The dipole moment μ_z of 2-aminothiazole from density matrices under an energy cap

2-Aminothiazole, C₃H₄N₂S, has the SMILES Nc1nccs1, whose order numbers its heavy atoms. It is held planar, with these (y, z) in Å: N1 (0.10, 2.07), C2 (0.07, 0.70), N3 (−1.05, 0.02), C4 (−0.77, −1.33), C5 (0.55, −1.67), S6 (1.50, −0.25), H on N1 (−0.78, 2.56), H on N1 (0.96, 2.59). The other hydrogens lie on the outer bisectors, with C–H = 1.09 Å. Ĥ is the Coulomb Hamiltonian of 8 π electrons (44 more are frozen) in 6 orbitals: π₁² π₂² π₃² π₄² of Hartree–Fock (RHF) in cc-pVDZ, and the 2 virtual π combinations closest to the STO-3G space. Its rounded integrals define a finite-basis problem, not the continuum one. Energies are in mEh, with totals counted from E(RHF) = −622.361 Eh. The Fock levels are π₁ −580 (31% on C2), π₂ −462 (53% on N1), π₃ −381 (53% on S6), π₄ −297 (33% on C5), π₅ 242 (38% on C2) and π₆ 346 (37% on C4). Percentages are uncertified weights of orbitals on atoms and, below, of vectors in excitations i → a of the RHF determinant (only the largest are listed).

ψ is the lowest of 105 ¹A′ states (in Cs), and A is the dipole moment μ_z, Σqz over all charges q, about the centre of nuclear charge (in D). Operators are projected on these states. Enclose ⟨A⟩ in ψ by semidefinite programs over the 372 elements of the one- and two-electron density matrices, given the electron number N, the spin S and an upper bound U on the energy. Bounds are rounded outwards. Widths are taken from the printed bounds; other table entries, intermediate steps and diagnostics use unrounded values.

The one-electron matrix of A has the rounded eigenvalues −10.24, −3.53, −0.36, 0.88, 6.21, 7.76, and the frozen electrons add 6.69. Filling the unrounded ones from either end with 4 pairs gives A₋ = −19.8 ≤ A ≤ A₊ = 35.7. Shell by shell, RHF gives 6.691 (frozen electrons) − 2×2.043 (π₁) − 2×3.157 (π₂) + 2×0.850 (π₃) + 2×1.634 (π₄) ≈ 1.26. Every state has ⟨O†O⟩ ≥ 0 for O ~ aa (D), a†a† (Q) and a†a (G), and ⟨O†O + OO†⟩ ≥ 0 for aaa (T1) and a†aa (T2). For O ~ a†a that keep its spin and spatial symmetry, the eigenstate ψ also obeys 15 Brillouin equations ⟨[Ĥ, O]⟩ = 0 (B) and, being the lowest, stability, ⟨[O†, [Ĥ, O]]⟩ ≥ 0 (St). So ⟨A⟩ lies between the extremes of A over all density matrices that pass these tests and have ⟨Ĥ⟩ ≤ U; no gap is needed. With U = −44.61, from full CI, verified dual solutions give these intervals, whose widths are in units of 0.279, the distance from RHF's 1.259 to the uncertified true 0.980:
conditions | largest block | seconds | energy ≥ | ⟨A⟩ | width
D and occupations ≤ 2 | 21 | 0.13 | −2214 | [A₋, 35.7] | 200
DQ | 21 | 0.20 | −83 | [−2.1, 4.3] | 23
DQG | 36 | 0.39 | −47.3 | [0.1, 1.9] | 6.5
DQG + B | 36 | 0.37 | −47.3 | [0.69, 1.34] | 2.3
DQG + T1 + T2 | 216 | 7.5 | −44.629 | [0.91, 1.05] | 0.50
DQG + T1 + T2 + B | 216 | 6.7 | −44.629 | [0.955, 1.005] | 0.18

B removes 64% of the DQG width. It cannot raise the energy bound, since the relaxed set is closed under orbital rotations. T1 and T2 take the distance from that bound to U from 2.69 to 0.019, for which a square-root law predicts a width of 1.8×√(0.019/2.69) ≈ 0.15; it is 0.14. Keeping occupations between 0 and 2, DQG + B gives [0.64, 1.43] without D, [0.2, 2.5] without Q and [−0.4, 2.6] without G.

On states of this N and S, with the squares O†O sorted by O's spin, the DQG certificates read, with rounded multipliers, A − 0.1 ⪰ 0.148(U − Ĥ) + squares, whose mean in ψ includes 44% from singlet G, 24% from singlet Q and 17% from triplet G; and 1.9 − A ⪰ 0.164(U − Ĥ) + squares, whose mean in ψ includes 39% from singlet G, 24% from singlet Q and 19% from triplet G. DQG's extreme one-electron density matrices (uncertified) differ most in:
element | of A | at the minimum | in ψ | at the maximum
π₄–π₅ | 2.9 | −0.111 | −0.029 | 0.052
π₃–π₅ | 1.42 | −0.062 | −0.028 | 0.018
π₃–π₆ | 1.42 | −0.011 | 0.014 | 0.041
π₂–π₅ | 0.73 | −0.017 | 0.004 | 0.035
The minimum has |⟨[Ĥ, O]⟩| = 73 for the rotation of π₄ into π₅, and a violated doublet T2 condition, led by a†(π₄) a(π₃) a(π₅). The maximum has |⟨[Ĥ, O]⟩| = 68 for the rotation of π₄ into π₅, and a violated doublet T2 condition, led by a†(π₄) a(π₃) a(π₅).

Looser caps give these intervals, beside the extremes over genuine states under the same cap:
cap U | all ¹A′ states (uncertified) | DQG | DQG + B | DQG + B + St
none | – | [A₋, 35.7] | [−16.3, 33.8] | [−7.6, 19.3]
0 (RHF) | [−2.2, 4.7] | [−2.3, 5.0] | [−0.4, 3.1] | [−0.4, 3.0]
−43.3 (CISD) | [0.4, 1.6] | [0.0, 2.1] | [0.62, 1.42] | [0.62, 1.42]
−44.61 (full CI) | [0.934, 1.026] | [0.1, 1.9] | [0.69, 1.34] | [0.69, 1.34]

Under the RHF and CISD caps, DQG + B gives a narrower interval than perfect knowledge of which density matrices belong to states would. With no cap, B and St leave 48% of DQG's interval, and B alone 90%. The RHF value, 1.25897, is first excluded by DQG + T1 + T2, and DQG + T1 + T2 + B proves that correlation in this space lowers ⟨A⟩ by 0.253 to 0.304 D. ⟨A⟩ is positive, as DQG is the first to prove.